14 + 6 unequal charges on the sphere S² with the Coulomb repulsion 1/r

20 classical particles lie on the unit sphere in ℝ³: 14 of kind A with charge q = 1 and 6 of kind B with charge q = 2. A pair at chord distance r has the energy qq′ times 1/r. Enclose the lowest total energy E₀.

Bounds are rounded outwards (lower ones down, upper ones up). Unless stated otherwise, gaps come from the printed bounds.

With t = x·y = 1 − r²/2, two unit charges have f(t) = 1/(2 − 2t)^(1/2). The zonal polynomials of S² are P₁ = t, P₂ = (3t² − 1)/2, P₃ = (5t³ − 3t)/2, P₄ = (35t⁴ − 30t² + 3)/8, … By the addition theorem, Σ_ij z_i z_j P_k(t_ij) ≥ 0 for any weights z.

First take z = q. Then any h = Σ c_k P_k ≤ f with c₁, c₂, … ≥ 0 gives E₀ ≥ [676c₀ − 38h(1)]/2, as Σq = 26 and Σq² = 38. That is the Delsarte–Yudin problem for M = 338/19 ≈ 17.789 equal particles. If their low multipoles vanished, a particle's partners would have Σ t^j = M⟨t^j⟩ − 1, with the uniform average ⟨t^j⟩, that is −1, 4.9298, −1, 2.5579, −1, 1.5414, … The best h of degree m touches f at the nodes t of their Gauss or Radau rule, with weights w, and proves 19 Σ w f. The table uses the unrounded t and w.
m | t (w) | f(t) | lower bound
1 | −0.060 (16.79) | 0.6869 | 219.1
2 | −1 (4.15), 0.249 (12.64) | 0.5000, 0.8159 | 235.3
3 | −0.611 (8.19), 0.466 (8.6) | 0.5571, 0.9678 | 244.79
4 | −1 (1.77), −0.360 (8.27), 0.556 (6.74) | 0.5000, 0.6064, 1.061 | 248.13
5 | −0.810 (4.19), −0.139 (7.05), 0.607 (5.55) | 0.5256, 0.6626, 1.128 | 249.58
6 | −1 (0.71), −0.705 (4.35), −0.075 (6.43), 0.617 (5.29) | 0.5000, 0.5415, 0.6819, 1.143 | 249.78

A single h touches f at the same t for all pairs, whatever their charges. Instead give pairs of the kinds a and b their own h_ab = c_ab + Σ G_k[a, b] P_k ≤ f. If the matrices G_k are positive semidefinite, each multipole term T_k = ½ Σ_ij q_i q_j G_k[a_i, a_j] P_k(t_ij) is nonnegative, and E is a constant plus Σ_pairs qq′(f − h_ab) + Σ T_k. A certificate of degree 4, checked in interval arithmetic, is
h_AA = 0.85058 + 0.597 P₁ + 0.3723 P₂ + 0.2058 P₃ + 0.0799 P₄
h_AB = 0.84337 + 0.5628 P₁ + 0.3276 P₂ + 0.1597 P₃ + 0.0514 P₄
h_BB = 0.83369 + 0.5307 P₁ + 0.2884 P₂ + 0.1245 P₃ + 0.0331 P₄
The G_k pass an exact positivity test, with determinants 8.4×10⁻⁵, 5.0×10⁻⁵, 0.00012, 2.7×10⁻⁶. The constant is qq′c_ab for each pair, less ½q² Σ_k G_k[a, a] for each particle:
E₀ ≥ 91 × 0.85058 + 168 × 0.84337 + 60 × 0.83369 − 7 × 1.255 − 12 × 0.9767 = 248.60494.

Semidefinite programs give the best certificates. The middle columns are the dual optimum's nearest shell with at least 0.05 partners, as t (partners), and are uncertified.
degree | A around A | A around B | B around B | lower bound | seconds
1 | −0.022 (13) | −0.063 (14) | −0.106 (5) | 219.2 | 0.05
2 | 0.301 (10.27) | 0.243 (9.92) | 0.18 (4.13) | 235.5 | 0.08
4 | 0.632 (5.44) | 0.543 (5.16) | 0.444 (2.52) | 248.61 | 0.1
5 | 0.7 (4.1) | 0.591 (4.51) | 0.467 (2.18) | 250.313 | 0.2
7 | 0.726 (2.8) | 0.613 (5.47) | 0.461 (1.05) | 250.824 | 0.2
12 | 0.722 (2.62) | 0.62 (5.66) | 0.489 (0.6) | 250.8814 | 0.5
20 | 0.722 (2.62) | 0.62 (5.65) | 0.488 (0.61) | 250.8822 | 0.8

The best of 800 numerical descents (point group C2v) has its nearest pairs in these ranges (up to four in a row).
pairs | t (partners) | energy of all such pairs
A around A | 0.75 to 0.7 (3.29), 0.63 (0.14), 0.36 (0.14), 0.27 to 0.17 (1.86) | 75.43981
A around B | 0.63 to 0.59 (4), 0.07 to −0.04 (5.33), −0.36 (0.67), −0.54 to −0.6 (1.67) | 131.02203
B around B | 0.5 to 0.49 (2), −0.21 (0.67), −0.52 (1.33), −0.72 (0.67) | 44.48584
So 250.8822 ≤ E₀ ≤ 250.9477. Relative to the correlation energy (the 68.05 saved over random positions), the gap is 1.7% with a single h of degree 6, and with matrices 47% at degree 1, 23% at 2, 3.4% at 4, 0.93% at 5, 0.18% at 7, 0.097% at 12 and 0.096% at 20.

From unrounded values, the last gap comes from f − h on AA pairs (29%), T₂ (15%), T₁ (12%), T₉ (6%) and other terms, each no larger (38% in all). In the degree-20 certificate, the top eigenvectors of G₁, G₂, …, times the charges, weight a B 1.84, 1.67, 1.45, 1.17, 0.81, 0.33, −0.44 times as much as an A, against the charge ratio 2.